Temple's inequality by Wick ordering in two dimensions

(a) A particle in two dimensions has H = −∇² + V with V = x⁴/10 + x²y²/10 + y⁴/2 + x² (ħ²/2m = 1). E₀ is its lowest energy. Enclose E₀ from the mean and variance of H in a Gaussian.
(b) As in (a), with V = x⁴/10 + x²y²/10 + y⁴/2 + x² + y².
(c) As in (a), with V = x⁴/10 + x²y²/10 + y⁴/2 + x² + 4y².

Bounds are rounded outwards (lower ones down, upper ones up), and energy variances are rounded up. Gaps and percentages come from the rounded numbers as printed.

(a) The ground state is unchanged by every reversal of coordinates that keeps V; let E₁ be the next such level. With V₀ = x² + y²,
  V − V₀ = (1/10)(x² + y²/2)² + (19/40)(y² − 20/19)² − 10/19
V₀'s first such excited state is the one that grows as x² times its Gaussian, at 1 + 1 + 2 + 2 = 6, so E₁ ≥ 6 − 10/19 > 27/5 = ρ. If E₁ ≥ ρ, then (H − E₀)(H − ρ) ≥ 0, so a state of mean energy η < ρ and variance σ² gives Temple's bounds η − σ²/(ρ − η) ≤ E₀ ≤ η.

If a Gaussian φ² gives x the variance α, the Wick powers :x²: = x² − α, :x³: = x³ − 3αx and :x⁴: = x⁴ − 6αx² + 3α² are orthogonal, with ⟨(:xⁿ:)²⟩ = n!αⁿ. Mixed powers are their products. In them, the constant term of Hφ/φ is η and the rest gives σ².

Take φ = e^(−x²/2 − y²/2), with variances (1/2, 1/2). Then
  Hφ/φ = x⁴/10 + x²y²/10 + y⁴/2 − y² + 2
    = (1/10):x⁴: + (1/10):x²y²: + (1/2):y⁴: + (7/20):x²: + (11/20):y²: + 79/40
  σ² = (1/10)²(3/2) + (1/10)²(1/4) + (1/2)²(3/2) + (7/20)²(1/2) + (11/20)²(1/2) ≤ 0.605
with 62% of that from :y⁴:. So η = 79/40 and E₀ ≥ 79/40 − 0.605/(27/5 − 79/40) = 1971/1096 > 1.798.

Take φ = e^(−5x²/8 − 5y²/8), with variances (2/5, 2/5). Then
  Hφ/φ = x⁴/10 + x²y²/10 + y⁴/2 − 9x²/16 − 25y²/16 + 5/2
    = (1/10):x⁴: + (1/10):x²y²: + (1/2):y⁴: − (113/400):x²: − (129/400):y²: + 977/500
  σ² = (1/10)²(384/625) + (1/10)²(64/625) + (1/2)²(384/625) + (113/400)²(8/25) + (129/400)²(8/25) ≤ 0.22
with 70% of that from :y⁴:. So η = 977/500 and E₀ ≥ 977/500 − 0.22/(27/5 − 977/500) > 1.890.

So 1.890 ≤ E₀ ≤ 1.954, a gap of 3.3% of the zero-point energy. Numerically (uncertified) E₀ ≈ 1.9268. On the same scale the lower bounds 1.798 and 1.890 miss it by 6.7% and 1.9%, and the upper bounds 1.975 and 1.954 by 2.5% and 1.4%.

(b) With V₀ = 16x²/9 + 16y²/9,
  V − V₀ = (1/10)(x² + y²/2 − 35/9)² + (19/40)(y² − 70/171)² − 2450/1539
V₀'s first such excited state is the one that grows as x² times its Gaussian, at 4/3 + 4/3 + 8/3 + 8/3 = 8, so E₁ ≥ 8 − 2450/1539 > 32/5 = ρ.

Take φ = e^(−x²/2 − 3y²/4), with variances (1/2, 1/3). Then
  Hφ/φ = x⁴/10 + x²y²/10 + y⁴/2 − 5y²/4 + 5/2
    = (1/10):x⁴: + (1/10):x²y²: + (1/2):y⁴: + (1/3):x²: − (1/5):y²: + 281/120
  σ² = (1/10)²(3/2) + (1/10)²(1/9) + (1/2)²(8/27) + (1/3)²(1/2) + (1/5)²(2/9) ≤ 0.155
with 48% of that from :y⁴:. So η = 281/120 and E₀ ≥ 281/120 − 0.155/(32/5 − 281/120) = 26923/11688 > 2.3034.

Take φ = e^(−9x²/16 − 3y²/4), with variances (4/9, 1/3). Then
  Hφ/φ = x⁴/10 + x²y²/10 + y⁴/2 − 17x²/64 − 5y²/4 + 21/8
    = (1/10):x⁴: + (1/10):x²y²: + (1/2):y⁴: + (11/320):x²: − (37/180):y²: + 1007/432
  σ² = (1/10)²(2048/2187) + (1/10)²(64/729) + (1/2)²(8/27) + (11/320)²(32/81) + (37/180)²(2/9) ≤ 0.0942
with 79% of that from :y⁴:. So η = 1007/432 and E₀ ≥ 1007/432 − 0.0942/(32/5 − 1007/432) > 2.3078.

So 2.3078 ≤ E₀ ≤ 2.3311, a gap of 1.0% of the zero-point energy. Numerically (uncertified) E₀ ≈ 2.32271. On the same scale the lower bounds 2.3034 and 2.3078 miss it by 0.83% and 0.64%, and the upper bounds 2.3417 and 2.3311 by 0.82% and 0.36%.

(c) With V₀ = 16x²/9 + 4y²,
  V − V₀ = (1/10)(x² + y²/2 − 35/9)² + (19/40)(y² + 70/171)² − 2450/1539
V₀'s first such excited state is the one that grows as x² times its Gaussian, at 4/3 + 2 + 8/3 + 8/3 = 26/3, so E₁ ≥ 26/3 − 2450/1539 > 7 = ρ.

Take φ = e^(−11x²/20 − 11y²/10), with variances (5/11, 5/22). Then
  Hφ/φ = x⁴/10 + x²y²/10 + y⁴/2 − 21x²/100 − 21y²/25 + 33/10
    = (1/10):x⁴: + (1/10):x²y²: + (1/2):y⁴: + (47/550):x²: − (31/275):y²: + 15311/4840
  σ² = (1/10)²(15000/14641) + (1/10)²(625/14641) + (1/2)²(1875/29282) + (47/550)²(50/121) + (31/275)²(25/242) ≤ 0.0311
with 51% of that from :y⁴:. So η = 15311/4840 and E₀ ≥ 15311/4840 − 0.0311/(7 − 15311/4840) > 3.1553.

So 3.1553 ≤ E₀ ≤ 3.1635, a gap of 0.26% of the zero-point energy. Numerically (uncertified) E₀ ≈ 3.16090. On the same scale the lower bound misses it by 0.18%, and the upper by 0.082%.